An exciton in a square quantum well

An electron and a hole with m_h/m_e = 1.5 lie between hard walls at z = 0 and 1.5. With p their relative momentum in the plane and r their distance, H = ½p² − 0.3∂²/∂z_e² − 0.2∂²/∂z_h² − 1/r, in effective atomic units. In the continuum, enclose E, the third level with L_z = 0 that is even about the midplane, measured from (2/9)π².

Bounds are rounded outwards (lower ones down, upper ones up), with the costs Δ rounded down, and θ and the lowest K up. Percentages come from the printed bounds, and the one after “at most” is rounded up.

With ρ the distance in the plane, 1/r ≤ 1/ρ gives the two-dimensional level n = 5/2, E ≥ −2/25.

Subband n is sin(nπz/1.5). The next six pairs of electron and hole subbands of even parity, (2, 2), (1, 3), (3, 1), (2, 4), (3, 3) and (1, 5), cost 3, 16/5, 24/5, 39/5, 8 and 48/5 times (2/9)π² more than the lowest, or at least Δ = 6.57, 7.01, 10.5, 17.1, 17.5 and 21. Hydrogen's ground state gives ⟨1/r⟩ ≤ √(2⟨K⟩) for the whole kinetic energy K. The ratio of that bound to K's excess over the threshold falls as K grows. So in the higher subbands it is greatest at their lowest K, about 8.78, where it's √17.56/6.57 ≤ θ = 0.64. So 0.36Δ is left after the attraction. Let V(ρ) be the elements of 1/r from the lowest subband, with V₁ the diagonal one. Keeping that subband alone, the planar well of depth V₁ bounds E from above. Completing a square with each higher subband's remaining cost gives the deeper well W = V₁ + ΣV²/(0.36Δ), which bounds it from below. The table shows three of the V. Its W sums five, unrounded, and charges the rest of the variance to the sixth Δ.
ρ | 1/ρ | V₁ | V to (2, 2) | V to (1, 3) | V to (3, 1) | variance of 1/r | W | 0.99/ρ + 0.0015
0.06 | 16.7 | 5.35 | 2.1 | −1.1 | −1.1 | 18 | 9.64 | 16.5
0.1 | 10.0 | 4.36 | 1.5 | −0.80 | −0.80 | 7.1 | 6.26 | 9.90
0.2 | 5.00 | 3.09 | 0.81 | −0.44 | −0.44 | 1.5 | 3.56 | 4.95
0.5 | 2.00 | 1.68 | 0.22 | −0.12 | −0.12 | 0.084 | 1.71 | 1.98
0.9 | 1.11 | 1.03 | 0.064 | −0.037 | −0.037 | 0.0070 | 1.04 | 1.10
2 | 0.500 | 0.491 | 0.0081 | −0.0047 | −0.0047 | 1.1e-4 | 0.491 | 0.497
4 | 0.250 | 0.249 | 0.0011 | −6.5e-4 | −6.5e-4 | 2.1e-6 | 0.249 | 0.249
7 | 0.143 | 0.143 | 2.1e-4 | −1.2e-4 | −1.2e-4 | 7.7e-8 | 0.143 | 0.143
10 | 0.100 | 0.0999 | 7.3e-5 | −4.3e-5 | −4.3e-5 | 9.1e-9 | 0.0999 | 0.101
30 | 0.0333 | 0.0333 | 2.7e-6 | −1.6e-6 | −1.6e-6 | 1.3e-11 | 0.0333 | 0.0345
The last column is proved to exceed W, so E ≥ −0.0015 − 0.99²/(2·2.5²) ≥ −0.0800, which gains nothing. The mean squared separation along z is 2.25·(1/6 − 1/π²) ≈ 0.147, so far out V₁ ≈ 1/ρ − 0.0735/ρ³.

Fine staircases put V₁'s level between −0.06718 and −0.06702, so E ≤ −0.06702. All the V² add up to the variance of 1/r in the lowest subband, so W's sum can stop after a few terms, with the remainder charged to the next Δ:
terms | next Δ | lower | gap/binding | seconds
0 | 6.57 | −0.07440 | 11% | 0.7
1 | 7.01 | −0.07397 | 10% | 0.7
2 | 10.5 | −0.07216 | 7.7% | 0.7
3 | 17.1 | −0.07101 | 6.0% | 0.7
5 | 21 | −0.07075 | 5.6% | 0.7
So one subband misses at most 5.6% of the binding energy, which is taken at the upper bound. The staircases' own error is 4.3% of the last gap.

The one-subband state has ⟨ρ⟩ ≈ 11.3 and ⟨V₁⟩ ≈ 0.127, and ⟨V²⟩/Δ is 0.0034/6.57 ≈ 5.2e-4 for (2, 2), 9.6e-4/7.01 ≈ 1.4e-4 for (1, 3), 9.6e-4/10.5 ≈ 9.1e-5 for (3, 1), 3.7e-4/17.1 ≈ 2.2e-5 for (2, 4) and 0.0015/17.5 ≈ 8.6e-5 for (3, 3) (uncertified).

Scaling the width, with each E measured from its own subband:
width | θ | lower | upper | gap/binding
0.45 | 0.2 | −0.073927 | −0.073673 | 0.34%
0.9 | 0.39 | −0.071175 | −0.070245 | 1.3%
1.2 | 0.52 | −0.07040 | −0.06850 | 2.8%
1.5 | 0.64 | −0.07075 | −0.06702 | 5.6%
1.8 | over 0.75 | not tried | – | –